Using the spin of an open shell in a 2-RDM bound: 9 electrons in 6 orbitals of AsSe at 3.60 Å

AsSe, with its nuclei 3.60 Å apart along z. We keep 9 electrons in 6 localized ROHF/def2-SVP orbitals of the doublet, and freeze the other 58. Filled in the mean field: 1 = s(Se), 2 = pz(As), 3 = px(Se), 4 = py(Se). Half filled: 5 = px(As). Empty: 6 = pz(Se).

H = Σ h_pq E_pq + ½ Σ (pq|rs)(E_pq E_rs − δ_qr E_ps), where E_pq = a_p†a_q + b_p†b_q, and a and b annihilate up and down electrons. Our bounds are for this finite model, defined by these rounded integrals, with h_pq = h_qp, (pq|rs) = (qp|rs) = (rs|pq) and all others zero. All energies are in millihartree.
h11 = −3289, h22 = −2025, h33 = −2712, h44 = −2710, h55 = −1875, h66 = −2686, h12 = −60, h16 = 80, h26 = 238, h35 = 33
(11|11) = 482, (11|22) = 174, (11|33) = 429, (11|44) = 428, (11|55) = 142, (11|66) = 413, (22|22) = 361, (22|33) = 167, (22|44) = 168, (22|55) = 333, (22|66) = 200, (33|33) = 423, (33|44) = 373, (33|55) = 141, (33|66) = 362, (44|44) = 421, (44|55) = 140, (44|66) = 361, (55|55) = 397, (55|66) = 166, (66|66) = 395
(12|12) = 6, (13|13) = 94, (14|14) = 94, (16|16) = 88, (23|23) = 2, (24|24) = 2, (25|25) = 21, (26|26) = 35, (34|34) = 24, (35|35) = 1, (36|36) = 23, (46|46) = 23, (56|56) = 3
(11|12) = 4, (11|16) = 3, (11|26) = −70, (11|35) = −14, (22|12) = 3, (22|16) = −31, (22|26) = 48, (22|35) = 7, (33|12) = 5, (33|16) = −2, (33|26) = −58, (33|35) = −14, (44|12) = 5, (44|16) = −2, (44|26) = −57, (44|35) = −11, (55|16) = −23, (55|26) = 53, (55|35) = 10, (66|12) = 6, (66|16) = −3, (66|26) = −58, (66|35) = −9
(12|16) = −22, (12|26) = −4, (13|15) = −5, (13|23) = 2, (13|25) = 2, (13|36) = −2, (14|24) = 2, (14|46) = −2, (15|25) = −1, (16|35) = −2, (23|25) = 2, (23|36) = −6, (23|56) = 1, (24|46) = −6, (25|36) = −1, (25|56) = 6, (26|35) = 5, (34|45) = −1, (36|56) = −1

How cheaply can we narrow the window on the energy E of the lowest doublet, and how much comes from its spin alone? The variational 2-RDM (two-electron reduced density matrix) lower bound, or bootstrap, is a semidefinite program. Its unknowns are the one- and two-body moments (expectation values), and it minimizes ⟨H⟩ under conditions that the true state meets. The moments that it finds, the minimizer, need not be those of any state. They can be taken real, and averaged over spin rotations and the changes of orbitals' signs that leave H unchanged. For an open shell, averaging over rotations makes the program smaller but the bound weaker. We start with the sum rules ⟨N⟩ = 9, ⟨E_pq N⟩ = 9⟨E_pq⟩ and ⟨S²⟩ = ¾, and with ⟨O†O⟩ ≥ 0 for every O that removes two electrons (the P condition), adds two (Q) or moves one (G). Our plan from the start is to take the state with Sz = S in place of the average over rotations. In the first step we compare that with some cheap conditions, and then we set a target for the gap. At each later step we try further conditions, going on to larger ones, up to a limit, if none gains much. We shortlist them by their results, and from that list keep the cheapest that meets the target, or else the cheapest that gains at least two thirds as much as the best.

For orbital 1, say, α1 = a1†a1, β1 = b1†b1, α1′ = 1 − α1, n1 = E11, m1 = 2 − n1, S1 is its spin, and z1, s1 and d1 project on zero, single and double occupation. A configuration lists the number of electrons in each orbital. The upper bound comes from a truncated configuration-interaction (CI) trial state, here CI in the configurations 211221, 221220, 222210, 201222, 212211, 121221, 221202 and 202212, at −13717.22. Its main configurations, with their weights rounded down, are 211221 73.3%, 221220 23.0%, 222210 1.7%, 201222 0.75%, 212211 0.74%, 121221 0.27%. We build several such states with the help of full CI, which is affordable here, and pick one with a small error. Full CI also guides the search, by showing how much is left to gain. Numbers are computed in floating point unless they are called proved. Proved bounds are rounded outwards. Unproved energies and gains can be off by 1 in their last digit, as we round them so that they add up. Working uses the printed numbers, an expectation value given without working uses the unrounded moments, and a 0 may be a small number rounded.

Step 1. P, Q and G give −13723.80, which leaves a gap of 6.58. We show a few of the moments, rounded, in units of 10⁻⁴. We mostly pick ones that differ a lot from the trial state's, or that a test below depends on.
moment | meaning | trial state | minimizer
d6 | pz(Se) doubly occupied | 85 | 273
m2 | holes in pz(As) | 7573 | 6416
m5 | holes in px(As) | 263 | 2471
z2 | pz(As) empty | 79 | 322
S3·S5 | spin correlation of px(Se) and px(As) | 0 | −785
E61² | a pair from s(Se) to pz(Se) | 0 | −125
E62E53 | electrons from pz(As) to pz(Se) and from px(Se) to px(As) | −1363 | −4145
Against the trial state, the minimizer changes the terms of H that move no electrons by −11.4. Among the others, it saves most on moving two electrons from pz(As) and px(Se) to px(As) and pz(Se) (−2.9), then a pair from s(Se) to pz(Se) (−1.1), then an electron from px(As) to px(Se) (−1.0).

In this step we search separately for inequalities that involve the total spin, and reserve up to two numbered tests for them, even if other kinds of test promise more. To find the other numbered tests, we scan thousands of simple inequalities and equations at the minimizer, and pick a few that it breaks, favouring short ones with a large estimated gain.

(1) While pz(As) holds one electron, the other orbitals have spin 0 or 1, to make ½ in all. Then S2·S = ½(S² + S2² − (S − S2)²) is ¾ or −¼. So S2·S ≥ −¼ s2.
⟨S2·S⟩ = ⟨¾ s2 + S1·S2 + S2·S3 + S2·S4 + S2·S5 + S2·S6⟩ = ¾(5772) + (−1) + (−2552) + 1 + 4 + (−4085) = −2304
⟨¼ s2 + S2·S⟩ = ¼(5772) + (−2304) = −861, which is impossible. The trial state gives 110.

(2) W = 2 S2·S6 + S2·S3 vanishes unless pz(As) has an unpaired electron. If only orbital 6 has one too, W ≥ −3/2, and if only 3 has, W ≥ −¾. If both have, W is ¾ in the quartet and −¾ ± ½√3 in the doublets. So, rounding down, W ≥ −(13/8) s2.
⟨(13/8) s2 + 2 S2·S6 + S2·S3⟩ = (13/8)(5772) + 2(−4085) + (−2552) = −1342.5, which is impossible. The trial state gives 342.

(3) X = n6 − m2, the electrons in pz(As) and pz(Se) less 2, takes integer values, so X² ≥ X.
⟨X⟩ = ⟨n6 − m2⟩ = 8073 − 6416 = 1657
⟨X²⟩ = ⟨m2 + n6 + 2 z2 + 2 d6 − 2 m2n6⟩ = 6416 + 8073 + 2(322) + 2(273) − 2(7385) = 909
⟨½X(X − 1)⟩ = ½(909) − ½(1657) = −374, which is impossible. The trial state gives 6.2.

Erdahl's T1 condition is ⟨O†O + OO†⟩ ≥ 0 for any sum O of products of three annihilators. The three-body terms cancel. T2 is like T1, but for products of a creator followed by two annihilators. Braces limit O to some orbitals. Doublet or quartet limits O to that spin. We can ask that a few orbitals have a positive reduced density matrix, with only the electron numbers and spins that the other orbitals can complete. Its higher moments are new unknowns, shared with any other condition on those orbitals.
A condition's cost is its number of Lagrange multipliers: one for an equation or inequality, and r(r + 1)/2 for each spin block with r rows, which makes 2034 for P, Q and G. Its least eigenvalue is that of its matrix at the current minimizer, in the moments' units, with a row for each distinct product of operators. Its gain is the rise in the bound when we add it and solve again. A density matrix has a row for each allowed state. Higher moments are chosen to make the least eigenvalue as large as possible, even where kept conditions share them.
Instead of averaging over rotations, we can take the member |ψ⟩ of the multiplet with Sz = S. Its up and down moments are then separate unknowns, the sum rules say that N↑ − 5, N↓ − 4 and S₊ = Σ a_p†b_p annihilate it, and each block has one change in Sz instead of one spin.
To search for good orbitals for a type of condition, we estimate the gains of many choices, solve with up to three of the most promising, and list the best. Other candidates may just take the orbitals of a numbered test. In all we solve with 14 conditions, and list 10.
condition | cost | least eigenvalue | gain
(3) alone | 1 | – | 0.29
(1) alone | 1 | – | 0.29
(1) for every choice of orbitals | 6 | – | 0.29
density matrix of {2,6} | 14 | −86 | 0.29
density matrix of {2,3,6} | 70 | −79 | 2.62
(2) for every choice of orbitals | 120 | – | 0.48
T1 on {2,3,5,6} | 220 | −467 | 0.33
quartet T2 on {2,3,5,6} | 300 | −483 | 0.97
T2 on {2,3,6} | 423 | −451 | 0.72
P, Q and G for Sz = S | 5772 | – | 3.62
Taking Sz = S gains most in this table, but we put a low cap on the others' cost. Adding all of T1 instead would gain 0.35 at a cost of 2695. As planned, we take Sz = S from now on, and the gap falls to 2.96. We set a target of 0.7.

Step 2.
moment | meaning | trial state | minimizer
m5 | holes in px(As) | 263 | 1633
α3 − β3 | spin density of px(Se) | 8253 | 7503
α5 − β5 | spin density of px(As) | 237 | 892
S3·S5 | spin correlation of px(Se) and px(As) | 0 | −336
E62E53 | electrons from pz(As) to pz(Se) and from px(Se) to px(As) | −1363 | −2881

The negative eigenvalues of the whole T1 matrix, over spin orbitals, add up to −805 in those units, with most weight on products of the orbitals 366 (17%), 266 (14%), 236 (14%) and 256 (14%). Those of T2 add up to −6205, led by 2†26 (6%), 6†25 (6%), 2†36 (5%) and 3†26 (5%).

(4) This tests the amplitude for moving an electron from pz(As) to pz(Se) with the T2 operators u = b5†a6b6, v = b5†a2b6 and w = b5†b2a6, writing (u,v) for ⟨u†v + vu†⟩.
(u,u) = ⟨β5′α6β6 + β5α6′β6′⟩ = ⟨1 − β5′ − α6 − β6 + β5′α6 + β5′β6 + α6β6⟩ = 10000 − 1263 − 5691 − 2236 + 473 + 205 + 428 = 1916
(v,v) = ⟨α2β5′β6 + α2′β5β6′⟩ = ⟨α2′ − α2′β5′ − α2′β6 + β5′β6⟩ = 4517 − 149 − 205 + 205 = 4368
(w,w) = ⟨β2β5′α6 + β2′β5α6′⟩ = ⟨β2′ − β2′β5′ − β2′α6 + β5′α6⟩ = 2569 − 156 − 864 + 473 = 2022
(u,v) = ⟨−a6†a2 + a6†a2β5′ + a6†a2β6⟩ = −(−2808) + (−66) + 419 = 3161
(u,w) = ⟨b6†b2 − b6†b2β5′ − b6†b2α6⟩ = −1546 − 57 − 472 = −2075
(v,w) = ⟨−a2†b6†b2a6⟩ = −2710
For O = 6u − 3v + 2w, (O,O) = 36(1916) + 9(4368) + 4(2022) − 36(3161) + 24(−2075) − 12(−2710) = −14700, which is impossible. The trial state gives 548.

(5) In a doublet, the spins of pz(As) and pz(Se) are correlated equally along every axis, since 3 S2z S6z − S2·S6 has spin 2, which can't couple ½ to ½.
⟨3 S2z S6z − S2·S6⟩ = ⟨−½ α2′α6 + ½ β2′α6 + ½ α2′β6 + a2†b6†b2a6 − ½ β2′β6⟩ = −½(4517) + ½(864) + ½(205) + 2710 − ½(2177) = −102.5, which is impossible.

Three sets in braces give the orbitals for each of O's three factors. Spin-resolved P, Q and G count only the part of O|ψ⟩ whose spin equals its Sz = M ≥ 0. With O′ = [S₊, O] and O″ = [S₊, O′], its squared norm is ⟨O†O⟩ − ⟨O′†O′⟩/(2M + 2) + ⟨O″†O″⟩/(2(2M + 2)(2M + 3)). The quadrupole sum rules say that all two-body operators of spin 2 have zero expectation in a doublet.
We solve with 12 conditions, and list 10.
condition | cost | least eigenvalue | gain
T2 on {5}†{6}{2,6} | 22 | −302 | 0.44
T1 on {2,3,6} | 92 | −167 | 0.20
density matrix of {2,5,6} | 100 | – | 1.93
T2 on {3,5}†{2,6}{2,6} | 116 | −330 | 0.51
T2 on {4,5} | 116 | −19 | 0.00
quadrupole sum rules | 120 | – | 0.31
density matrices of all pairs | 315 | – | 0.13
spin-resolved P | 786 | 28 | 0.00
spin-resolved Q | 786 | 0 | 0.00
spin-resolved G | 3294 | −245 | 0.64
We keep the density matrix of {2,5,6}, and the gap falls to 1.03.

Step 3.
moment | meaning | trial state | minimizer
m5 | holes in px(As) | 263 | 514
m4m5 | holes in py(Se) times holes in px(As) | 0 | 68
α3 − β3 | spin density of px(Se) | 8253 | 8111
α5 − β5 | spin density of px(As) | 237 | 404
E61² | a pair from s(Se) to pz(Se) | 0 | −137

The negative eigenvalues of T1 add up to −32, led by 236 (19%), 256 (16%), 566 (14%) and 266 (12%). Those of T2 add up to −930, led by 2†34 (7%), 3†26 (6%), 4†25 (5%) and 5†34 (4%).

(6) This tests the amplitude for moving two electrons from pz(As) and px(As) to px(Se) and pz(Se) with the T2 operators u = a5†b3b4, v = a4†b3b5, w = a4†b2b6 and x = a6†b2b4.
(u,u) = ⟨β3β4α5′ + β3′β4′α5⟩ = ⟨β4′ − β3β4′ + β3α5′ − β4′α5′⟩ = −4, which is already impossible
(v,v) = ⟨β3α4′β5 + β3′α4β5′⟩ = ⟨β5′ + β3α4′ − β3β5′ − α4′β5′⟩ = 17
(w,w) = ⟨β2α4′β6 + β2′α4β6′⟩ = ⟨β2′ − β2′α4′ − β2′β6 + α4′β6⟩ = 710
(x,x) = ⟨β2β4α6′ + β2′β4′α6⟩ = ⟨1 − β2′ − β4′ − α6 + β2′β4′ + β2′α6 + β4′α6⟩ = 2598
(u,v) = ⟨−a5†b5†b4a4⟩ = −11
(u,w) = 0
(u,x) = ⟨−a6†b3†b2a5⟩ = 115
(v,w) = ⟨b2†b6†b5b3⟩ = −81
(v,x) = 0
(w,x) = ⟨−a6†b6†b4a4⟩ = 230
For O = 17u + 9v + w − x, (O,O) = 289(−4) + 81(17) + 710 + 2598 + 306(−11) + 34(0) − 34(115) + 18(−81) − 18(0) − 2(230) = −5665, which is impossible. The trial state gives 1570.

T2′ extends T2 by letting each of its two squares add its own single annihilators, on any of the same orbitals, to O.
We solve with 27 conditions, and list 12. From a long list like this one we also drop some at random, but never the best of all.
condition | cost | least eigenvalue | gain
(6) with any coefficients | 10 | −16 | 0.01
quadrupole sum rules | 120 | – | 0.05
T2 on {4,5}†{3}{4,5} | 176 | −8.7 | 0.00
T2′ on {1,2} | 216 | 0.03 | 0.00
T2 on {2,6}†{5}{1,2,6} | 384 | −10 | 0.06
spin-resolved P | 786 | 27 | 0.00
spin-resolved Q | 786 | 0 | 0.00
spin-resolved G | 3294 | −23 | 0.04
T2 on {3,6}†{3,5,6}{1,2,3,6} | 3764 | −18 | 0.03
T2 on {1,2,5,6} | 8432 | −10 | 0.08
all of T1 | 8610 | −14 | 0.01
T2 on {2,3,4,5}†{2,3,4,5,6}{2,3,4,5,6} | 21380 | −24 | 0.14
The last addition has cut the gain of spin-resolved G from 0.64 to 0.04. We keep T2 on {2,3,4,5}†{2,3,4,5,6}{2,3,4,5,6}, and the gap falls to 0.89.

Step 4.
moment | meaning | trial state | minimizer
m5 | holes in px(As) | 263 | 502
s3 | px(Se) singly occupied | 9750 | 9576
α5 − β5 | spin density of px(As) | 237 | 391
α6 − β6 | spin density of pz(Se) | 3840 | 3695
E61² | a pair from s(Se) to pz(Se) | 0 | −160
Against the trial state, the minimizer changes the terms of H that move no electrons by +0.18. Among the others, it saves most on moving a pair from s(Se) to pz(Se) (−1.41), then a pair from py(Se) to pz(Se) (−0.64), then two electrons from pz(As) and px(Se) to px(As) and pz(Se) (−0.44).

The negative eigenvalues of T1 add up to −2, led by 335 (42%), 366 (27%), 236 (13%) and 225 (7%). Those of T2 add up to −252, led by 6†25 (8%), 2†36 (6%), 2†26 (5%) and 2†23 (4%).

(7) This tests the amplitude for moving an electron from pz(As) to pz(Se) with the T2 operators u = a6†b2b5, v = a2†b2b5, w = a1†b1b5 and x = a6†b1b5.
(u,u) = ⟨β2β5α6′ + β2′β5′α6⟩ = ⟨1 − β2′ − β5′ − α6 + β2′β5′ + β2′α6 + β5′α6⟩ = 2307
(v,v) = ⟨α2′β2β5 + α2β2′β5′⟩ = ⟨α2′ − α2′β2′ − α2′β5′ + β2′β5′⟩ = 4699
(w,w) = ⟨α1′β1β5 + α1β1′β5′⟩ = ⟨α1′ − α1′β1′ − α1′β5′ + β1′β5′⟩ = 20
(x,x) = ⟨β1β5α6′ + β1′β5′α6⟩ = ⟨1 − β1′ − β5′ − α6 + β1′β5′ + β1′α6 + β5′α6⟩ = 4031
(u,v) = ⟨−a6†a2 + a6†a2β2′ + a6†a2β5′⟩ = 3291
(u,w) = ⟨−a6†b1†b2a1⟩ = 2
(u,x) = ⟨b2†b1 − b2†b1β5′ − b2†b1α6⟩ = 138
(v,w) = ⟨−a1†b2†b1a2⟩ = 0
(v,x) = ⟨−a6†b2†b1a2⟩ = −27
(w,x) = ⟨−a6†a1 + a6†a1β1′ + a6†a1β5′⟩ = −181
For O = 17u − 12v − 10w − x, (O,O) = 289(2307) + 144(4699) + 100(20) + 4031 − 408(3291) − 340(2) − 34(138) + 240(0) + 24(−27) + 20(−181) = −2958, which is impossible. The trial state gives 820.

We solve with 12 conditions, and list 10.
condition | cost | least eigenvalue | gain
(7) with any coefficients | 10 | −6.3 | 0.06
density matrix of {1,2,6} | 100 | – | 0.00
quadrupole sum rules | 120 | – | 0.03
spin-resolved Q | 786 | 0 | 0.00
spin-resolved P | 786 | 33 | 0.00
spin-resolved G | 3294 | −12 | 0.04
T2 on {1,2,5,6}†{1,2,6}{1,2,5,6} | 7740 | −9.6 | 0.09
T2 on {1,2,5,6} | 8432 | −9.6 | 0.09
all of T1 | 8610 | −1.9 | 0.00
T2 on {1,2,3,5,6}†{1,2,6}{1,2,3,5,6} | 24720 | −20 | 0.25
We keep T2 on {1,2,3,5,6}†{1,2,6}{1,2,3,5,6}, and the gap falls to 0.64.

That meets the target. All three spin-resolved conditions and the quadrupole sum rules, in place of our additions, would leave 2.11. Leaving out each addition in turn would lose 0.05, 0.12 and 0.25. So the density matrix of {2,5,6}, the costliest that the target can spare, could now be dropped, which would save 100 and leave a gap of 0.69. For comparison, P, Q and G for Sz = S would leave 2.58 with all of T1 at a cost of 8610, or 0.40 with all of T2′ at a cost of 109632.

For the conditions that we kept, the Lagrange multipliers write H as a constant plus terms with nonnegative expectation values (a sum-of-squares certificate, too long to print). Rounding them and the trial state, checking in exact arithmetic and rounding the result outwards proves −13717.87 ≤ E ≤ −13717.22.
Evaluating the certificate in the trial state shows where the remaining gap is, rounded so as to add up: 0.23 in Q, 0.03 in G, 0.06 in the density matrix of {2,5,6}, 0.10 in T2 on {2,3,4,5}†{2,3,4,5,6}{2,3,4,5,6} and 0.22 in T2 on {1,2,3,5,6}†{1,2,6}{1,2,3,5,6}. The other condition has under 0.01. Full CI gives −13717.62, so 0.40 of the gap is the trial state's own error.